Two-electron density-matrix bounds for the pyrrolide ion (C₄H₄N⁻), (10e, 10o)

The model geometry is planar C2v, with these bond lengths in Å: C1–C2 1.40; C1–C4, C2–C3 1.38; C3–N, C4–N 1.35; C1–H1, C2–H2 1.09; C3–H3, C4–H4 1.09. Angles: C4–C1–C2 105°, H1–C1–C2 127°, H4–C4–C1 128°. H is the Coulomb Hamiltonian of 10 electrons in the 10 natural orbitals of a ¹A₁ CASSCF/cc-pVDZ solution, with 13 inner orbitals (7 a₁, 1 b₁, 5 b₂) kept full. This finite model is defined by its integrals in double precision, and its lower bounds say nothing about the continuum.

Orbitals (C2v labels; main atomic weights):
1 (a₁): σ(C1–C2); C1/C2 2p 76%, C1/C2 2s 19%
2 (a₁): σ(C–N); N 2p 47%, C3/C4 2p 31%
3 (b₂): σ(C–N); N 2p 54%, C3/C4 2p 34%
4 (a₂): π(C2–C3, C1–C4); C3/C4 2p 68%, C1/C2 2p 30%
5 (b₁): π(C–N); N 2p 61%, C3/C4 2p 27%
6 (b₁): π*(C–N); C3/C4 2p 51%, N 2p 37%
7 (a₂): π*(C–C); C1/C2 2p 61%, C3/C4 2p 31%
8 (a₁): σ*(C–N); C3/C4 2p 32%, N 2s 25%, N 2p 18%
9 (b₂): σ*(C–N); N 2p 41%, C3/C4 2p 31%
10 (b₂): σ*(C1–C2); C1/C2 2p 56%, C1/C2 2s 38%

The determinant Φ with occupations |2222200000⟩ lies at −208.2207 hartree. E is H's lowest singlet eigenvalue, in millihartree (mEh) from there, and −E will be called the correlation energy. How closely does each positivity condition bound E, and what does it forbid?

Energy bounds are rounded outwards (lower ones down, upper ones up). The gaps and percentages that follow come from the printed numbers, and are rounded down where marked ≥.

⟨H⟩ is linear in the one- and two-electron density matrices (the moments), so its minimum under conditions that every state obeys is a lower bound, here certified in interval arithmetic. The minimizing moments are called the optimum. With annihilators a, occupations n = a†a and their total N, ⟨B†B⟩ ≥ 0 for any linear combination B of monomials aa (D), a†a† (Q) or a†a (G). For aaa (T1) or a†aa (T2), the three-electron terms cancel in ⟨B†B + BB†⟩ ≥ 0. The moments are spin-invariant, and obey the sum rules ⟨X(N − 10)⟩ = ⟨XS_z⟩ = 0 for X = 1 or a†a. So the 10 electrons form 15 singlet and 30 triplet pairs, as do the 10 holes. The 719 distinct moments fill blocks of these sizes.
operators | A₁ | A₂ | B₁ | B₂
D, Q, spin 0 | 18 | 12 | 12 | 13
D, Q, spin 1 | 8 | 12 | 12 | 13
G, spin 0 | 26 | 24 | 24 | 26
G, spin 1 | 26 | 24 | 24 | 26
T1, spin 1/2 | 83 | 82 | 82 | 83
T1, spin 3/2 | 28 | 32 | 32 | 28
T2, spin 1/2 | 252 | 248 | 248 | 252
T2, spin 3/2 | 111 | 114 | 114 | 111

H couples Φ by V = 124 mEh to a function with occupations |2222020000⟩ that lies Δ = 879 above it, so those two alone reach about Δ/2 − √(V² + Δ²/4) = −17. Full CI (4,936 ¹A₁ functions) gives a state Ψ with the leading weights |2222200000⟩ 0.932, |2222020000⟩ 0.011, |2220202000⟩ 0.0092, |2221111000⟩ 0.0083, |2212110010⟩ 0.0070, |2122110100⟩ 0.0056 and occupations 1.988, 1.981, 1.976, 1.964, 1.950, 0.053, 0.033, 0.022, 0.022, 0.011. Ψ proves E ≤ −118.663 and is numerically exact, so a lower bound's gap to that is its own slack. Among cheaper upper bounds, CISD (98 functions) gives −111.9, CISDT (522 functions) gives −112.7 and CISDTQ (1,694 functions) gives −118.514.

In the ladder, Pauli caps each spin orbital at one electron. An eigenvalue is the least value of a condition's mean square over B with coefficients of norm 1, and the last column has those below −10⁻⁵ of the next two conditions, at each optimum.
conditions | E ≥ | gap | gap over −E | seconds | eigenvalues
D | −7967 | 7848.337 | 6614% | 0.2 | Q −4.0, G −20
D+Pauli | −5171 | 5052.337 | 4258% | 0.2 | Q −1.0, G −6.8
DQ | −2275 | 2156.337 | 1817% | 0.2 | G −4.0, T1 −0.50
DG | −139.6 | 20.937 | 18% | 0.3 | Q −0.037, T1 −0.036
DQG | −136.04 | 17.377 | 15% | 0.3 | T1 −0.0078, T2 −0.012
DQG+T1 | −124.19 | 5.527 | 4.7% | 0.9 | T2 −0.0034
DQG+T2 | −119.330 | 0.667 | 0.56% | 6.7 | –
DQG+T1+T2 | −119.330 | 0.667 | 0.56% | 7.9 | –

D alone lets orbital 1 [σ(C1–C2)] hold 4.97 electrons, and Pauli closes 36% of the D gap.

The D+Pauli optimum violates Q, for example on orbital 1 [σ(C1–C2)]. For B = a†₁↑a†₁↓, B†B = (1−n₁↑)(1−n₁↓) = 1 − n₁↑ − n₁↓ + n₁↑n₁↓ has the mean 0.005 in Ψ, but −0.996 in that optimum. In all, Q closes 57% of the D+Pauli gap. Imposing this inequality alone gives E ≥ −4702, or 16% of the gain from Q.

The DQ optimum violates G, for example on orbitals 2 [σ(C–N)] and 7 [π*(C–C)]. For B = a†₂↑a₇↓, B†B = (1−n₂↑)n₇↓ = n₇↓ − n₂↑n₇↓ has the rounded mean 0.000 in Ψ, but −0.998 in that optimum. In all, G closes 99.2% of the DQ gap. Imposing this inequality alone gains next to nothing. All of G on these 2 orbitals gives E ≥ −2272, or 0.1% of the gain from G.

The DG optimum violates Q, for example on orbitals 5 [π(C–N)] and 6 [π*(C–N)]. Take B₁ = a†₆↑a†₆↓ and B₂ = a†₅↑a†₅↓.
rounded mean of | Ψ | DG
B₁†B₁ = (1−n₆↑)(1−n₆↓) = 1 − n₆↑ − n₆↓ + n₆↑n₆↓ | 0.961 | 0.962
B₂†B₂ = (1−n₅↑)(1−n₅↓) = 1 − n₅↑ − n₅↓ + n₅↑n₅↓ | 0.013 | 0.009
B₁†B₂ = a₆↓a₆↑a†₅↑a†₅↓ = a†₅↑a†₅↓a₆↓a₆↑ | −0.105 | −0.117
In the last column the cross term's size exceeds the Cauchy–Schwarz limit √(0.962×0.009) = 0.093. For B = B₁ + 7B₂, ⟨B†B⟩ = 0.962 + 49×0.009 − 14×0.117 = −0.235, against 0.128 in Ψ. In all, Q closes 17% of the DG gap. Imposing this 2×2 block alone gains next to nothing. All of Q on these 2 orbitals gains next to nothing.

The DQG optimum violates T1, for example on orbitals 4 [π(C2–C3, C1–C4)], 6 [π*(C–N)] and 7 [π*(C–C)]. For B = a₇↓a₆↑a₄↑ (braces are anticommutators), {B†, B} = n₄↑n₆↑n₇↓ + (1−n₄↑)(1−n₆↑)(1−n₇↓) = 1 − n₄↑ − n₆↑ − n₇↓ + n₄↑n₆↑ + n₄↑n₇↓ + n₆↑n₇↓ has the rounded mean 0.000 in Ψ, but −0.003 in that optimum. In all, T1 closes 68% of the DQG gap. Imposing this inequality alone gives E ≥ −135.93, or 0.9% of the gain from T1. All of T1 on these 3 orbitals gives E ≥ −135.81, or 1.9% of that gain.

The DQG optimum violates T2, for example on orbitals 5 [π(C–N)] and 7 [π*(C–C)]. For B = a†₇↓a₇↑a₅↑, {B†, B} = n₅↑n₇↑(1−n₇↓) + (1−n₅↑)(1−n₇↑)n₇↓ = n₇↓ + n₅↑n₇↑ − n₅↑n₇↓ − n₇↑n₇↓ has the mean 0.001 in Ψ, but −0.002 in that optimum. In all, T2 closes 96% of the DQG gap. Imposing this inequality alone gives E ≥ −135.89, or 0.9% of the gain from T2. All of T2 on these 2 orbitals gives E ≥ −135.89, or 0.9% of that gain.

The DQG+T1 optimum violates T2, for example on orbitals 1 [σ(C1–C2)], 4 [π(C2–C3, C1–C4)], 5 [π(C–N)], 6 [π*(C–N)], 7 [π*(C–C)], 9 [σ*(C–N)] and 10 [σ*(C1–C2)]. Take B₁ = a†₁₀↓a₉↑a₁↑, B₂ = a†₆↓a₁₀↑a₄↑, B₃ = a†₇↓a₁₀↑a₅↑ and B₄ = a†₁₀↓a₁₀↑a₁↑, with {B₁†, B₂} = {B₁†, B₃} = 0.
rounded mean of | Ψ | DQG+T1
{B₁†, B₁} = n₁↑n₉↑(1−n₁₀↓) + (1−n₁↑)(1−n₉↑)n₁₀↓ = n₁₀↓ + n₁↑n₉↑ − n₁↑n₁₀↓ − n₉↑n₁₀↓ | 0.01495 | 0.01364
{B₂†, B₂} = n₄↑(1−n₆↓)n₁₀↑ + (1−n₄↑)n₆↓(1−n₁₀↑) | 0.00804 | 0.00878
{B₃†, B₃} = n₅↑(1−n₇↓)n₁₀↑ + (1−n₅↑)n₇↓(1−n₁₀↑) | 0.00598 | 0.00754
{B₄†, B₄} = n₁↑n₁₀↑(1−n₁₀↓) + (1−n₁↑)(1−n₁₀↑)n₁₀↓ | 0.00047 | 0.00059
{B₁†, B₄} = [n₁↑(1−n₁₀↓) − (1−n₁↑)n₁₀↓]a†₉↑a₁₀↑ = (n₁↑ − n₁₀↓)a†₉↑a₁₀↑ | −0.00215 | −0.00179
{B₂†, B₃} = −[n₁₀↑ + (1−n₁₀↑)]a†₄↑a†₇↓a₆↓a₅↑ = −a†₄↑a†₇↓a₆↓a₅↑ | −0.00025 | 0.00000
{B₂†, B₄} = −[n₁₀↑ + (1−n₁₀↑)]a†₄↑a†₁₀↓a₆↓a₁↑ = −a†₄↑a†₁₀↓a₆↓a₁↑ | 0.00050 | 0.00164
{B₃†, B₄} = −[n₁₀↑ + (1−n₁₀↑)]a†₅↑a†₁₀↓a₇↓a₁↑ = −a†₅↑a†₁₀↓a₇↓a₁↑ | 0.00035 | 0.00108
For B = B₁ − B₂ − B₃ + 6B₄, the last column gives ⟨B†B + BB†⟩ = 0.01364 + 0.00878 + 0.00754 + 36×0.00059 − 12×0.00179 + 2×0.00000 − 12×0.00164 − 12×0.00108 = −0.00292, against 0.00939 in Ψ. In all, T2 closes 88% of the DQG+T1 gap. Imposing this 4×4 block alone gains next to nothing. All of T2 on these 7 orbitals gives E ≥ −124.10, or 1.9% of the gain from T2.

The optima's moments, here and above, are uncertified. In this selection, n with no arrow counts both spins, and S is an orbital's spin.
rounded mean of | Ψ | DQG+T1+T2 | DQG+T1 | DQG | DQ
n₁ | 1.988 | 1.988 | 1.987 | 1.986 | 1.000
n₂ | 1.981 | 1.980 | 1.979 | 1.976 | 1.000
n₃ | 1.976 | 1.976 | 1.973 | 1.972 | 1.000
n₄ | 1.964 | 1.963 | 1.961 | 1.953 | 1.000
n₅ | 1.950 | 1.950 | 1.949 | 1.944 | 1.000
n₆ | 0.053 | 0.054 | 0.056 | 0.057 | 1.000
n₇ | 0.033 | 0.034 | 0.037 | 0.046 | 1.000
n₈ | 0.022 | 0.022 | 0.023 | 0.025 | 1.000
n₉ | 0.022 | 0.022 | 0.023 | 0.027 | 1.000
n₁₀ | 0.011 | 0.012 | 0.012 | 0.014 | 1.000
a†₆↑a†₆↓a₅↓a₅↑ | −0.105 | −0.106 | −0.107 | −0.110 | 0.000
a†₇↑a†₇↓a₄↓a₄↑ | −0.097 | −0.098 | −0.102 | −0.117 | 0.000
a†₁₀↑a†₁₀↓a₁↓a₁↑ | −0.067 | −0.067 | −0.068 | −0.071 | 0.000
S₄·S₆ | −0.008 | −0.008 | −0.008 | −0.007 | 0.042
S₅·S₇ | −0.008 | −0.008 | −0.009 | −0.011 | 0.057

So −119.330 ≤ E ≤ −118.663. CISD provably holds at least 111.9/136.04 ≥ 82.2% of the correlation energy by DQG, and 111.9/119.330 ≥ 93.7% by DQG+T1+T2.